An electron around a charged core in a ring with a magnetic field and a Robin wall: local-energy bounds

In effective atomic units, H = ½(−i∇ + A)² − 1/r acts in the 2D continuum region 2 < r < 4, with ψ = 0 at r = 2 and ∂ψ/∂r = ½ψ at r = 4. The vector potential A_φ = ½r describes a uniform field B = 1. States go as e^(imφ). Bound E, the lowest level with m = −1, from both sides. Levels are counted within that sector.

Bounds, including intermediate ones, are rounded outwards (lower ones down, upper ones up). Gaps and shortfalls come from the printed numbers.

Here ½(m/r + A_φ)² = 0.5/r² − 0.5 + 0.125r². Since −1/r − 0.5 + 0.125r² ≥ −0.5, and the lowest level without it is at least −0.06715, E ≥ −0.5672.

Put r = 2 + 2x and write the radial function as f(x). On 0 < x < 1,
  Hf = [−(1 + 2x + x²)f″ − (1 + x)f′ − (3 − 4x − 20x² − 16x³ − 4x⁴)f]/(8 + 16x + 8x²).
The boundary conditions are f(0) = 0 and f′(1) = f(1). If f > 0 inside, E lies between the extremes of the local energy e = Hf/f (Barta). For e to stay finite, f needs f″(0) = −f′(0).

For f = a₀ + a₁x + a₂x² + a₃x³ that means a₀ = 0, a₁ + 2a₂ = 0 and a₀ − a₂ − 2a₃ = 0, so f = 4x − 2x² + x³ = x(4 − 2x + x²). Then e = (−10 + 15x + 60x² + 28x³ + 4x⁴ + 8x⁵ + 4x⁶)/(32 + 48x + 8x² + 8x⁴), which is least at x = 0 and greatest at x = 1, so −0.3125 ≤ E ≤ 109/96.

Degree 4 allows:
  f = x(2 − x − x² + x³) = 2x − x² − x³ + x⁴,
  f′ = 2 − 2x − 3x² + 4x³,
  f″ = −2 − 6x + 12x²,
  (8 + 16x + 8x²)·Hf = 4x + 18x² + 20x³ − 11x⁴ − 24x⁵ + 12x⁷ + 4x⁸,
  e = (4 + 18x + 20x² − 11x³ − 24x⁴ + 12x⁶ + 4x⁷)/(16 + 24x − 8x² − 16x³ + 8x⁴ + 8x⁵).
Expand both polynomials in x^j(1 − x)^(7 − j):
j | numerator | denominator | ratio
0 | 4 | 16 | 0.250
1 | 46 | 136 | 0.338
2 | 212 | 472 | 0.449
3 | 499 | 864 | 0.578
4 | 632 | 904 | 0.699
5 | 416 | 552 | 0.754
6 | 132 | 192 | 0.688
7 | 23 | 32 | 0.719
The denominators are positive, so f has no other zero and e is a weighted mean of the ratios. Rows 0 and 5 prove 0.250 ≤ E ≤ 0.754.

Degree 9 does better:
  f = x(186 − 93x − 196x² + 235x³ + 18x⁴ − 139x⁵ + 91x⁶ − 25x⁷ + 4x⁸) = 186x − 93x² − 196x³ + 235x⁴ + 18x⁵ − 139x⁶ + 91x⁷ − 25x⁸ + 4x⁹,
  f′ = 186 − 186x − 588x² + 940x³ + 90x⁴ − 834x⁵ + 637x⁶ − 200x⁷ + 36x⁸,
  f″ = −186 − 1176x + 2820x² + 360x³ − 4170x⁴ + 3822x⁵ − 1400x⁶ + 288x⁷,
  (8 + 16x + 8x²)·Hf = 990x + 1515x² − 1240x³ − 773x⁴ + 1124x⁵ − 196x⁶ + 760x⁷ − 125x⁸ − 768x⁹ + 416x¹⁰ + 44x¹¹ − 36x¹² + 16x¹³,
  e = (990 + 1515x − 1240x² − 773x³ + 1124x⁴ − 196x⁵ + 760x⁶ − 125x⁷ − 768x⁸ + 416x⁹ + 44x¹⁰ − 36x¹¹ + 16x¹²)/(1488 + 2232x − 1568x² − 2000x³ + 2336x⁴ + 1056x⁵ − 1352x⁶ + 144x⁷ + 360x⁸ − 136x⁹ + 32x¹⁰).
Expand both polynomials in x^j(1 − x)^(12 − j):
j | numerator | denominator | ratio
0 | 990 | 1488 | 0.66532
1 | 13395 | 20088 | 0.66682
2 | 80765 | 121192 | 0.66642
3 | 287952 | 432440 | 0.66588
4 | 678392 | 1018616 | 0.66599
5 | 1116198 | 1674640 | 0.66653
6 | 1320218 | 1980264 | 0.66669
7 | 1137395 | 1707568 | 0.66609
8 | 714029 | 1073120 | 0.66538
9 | 321421 | 482960 | 0.66552
10 | 99227 | 148936 | 0.66624
11 | 18971 | 28512 | 0.66537
12 | 1727 | 2592 | 0.66628
Rows 0 and 1 prove 0.66532 ≤ E ≤ 0.66682. Subdivision sharpens that to 0.66532 ≤ E ≤ 0.66629, with e least at x = 0.

The next level in the sector is Δ ≈ 2.18 higher. Polynomials fitted to flatten e about a numerical solution's energy, checked exactly, give:
degree | lower | upper | gap/Δ | seconds
5 | 0.637 | 0.703 | 0.030 | 0.009
7 | 0.6649 | 0.6670 | 9.6e-4 | 0.01
9 | 0.66591 | 0.66605 | 6.4e-5 | 0.02
11 | 0.66597541 | 0.66597578 | 1.7e-7 | 0.02

At E ≈ 0.6660 the eigenfunction's series begins x − 0.5x² − 1.05x³ + 1.28x⁴ + 0.0255x⁵, and f/186 begins x − 0.5x² − 1.05x³ + 1.26x⁴ + 0.0968x⁵. The printed f of degree 9 has ⟨r⟩ ≈ 3.403, against 3.403 for the eigenfunction (both uncertified). Its bounds are 4.4e-4 Δ apart, while its mean energy is only 3.5e-9 Δ above E (from unrounded values). The comparison bound falls short of the best upper bound by 0.57 Δ (potential's minimum).

Local-energy bounds on the lowest level at five values of m:
m | lower | upper
1 | 1.6659 | 1.6660
0 | 1.1202 | 1.1203
−1 | 0.6659 | 0.6660
−2 | 0.3022 | 0.3023
−3 | 0.0261 | 0.0262
So E lies above the lowest levels of m = −2 and −3, and below every level of m = 1 and 0.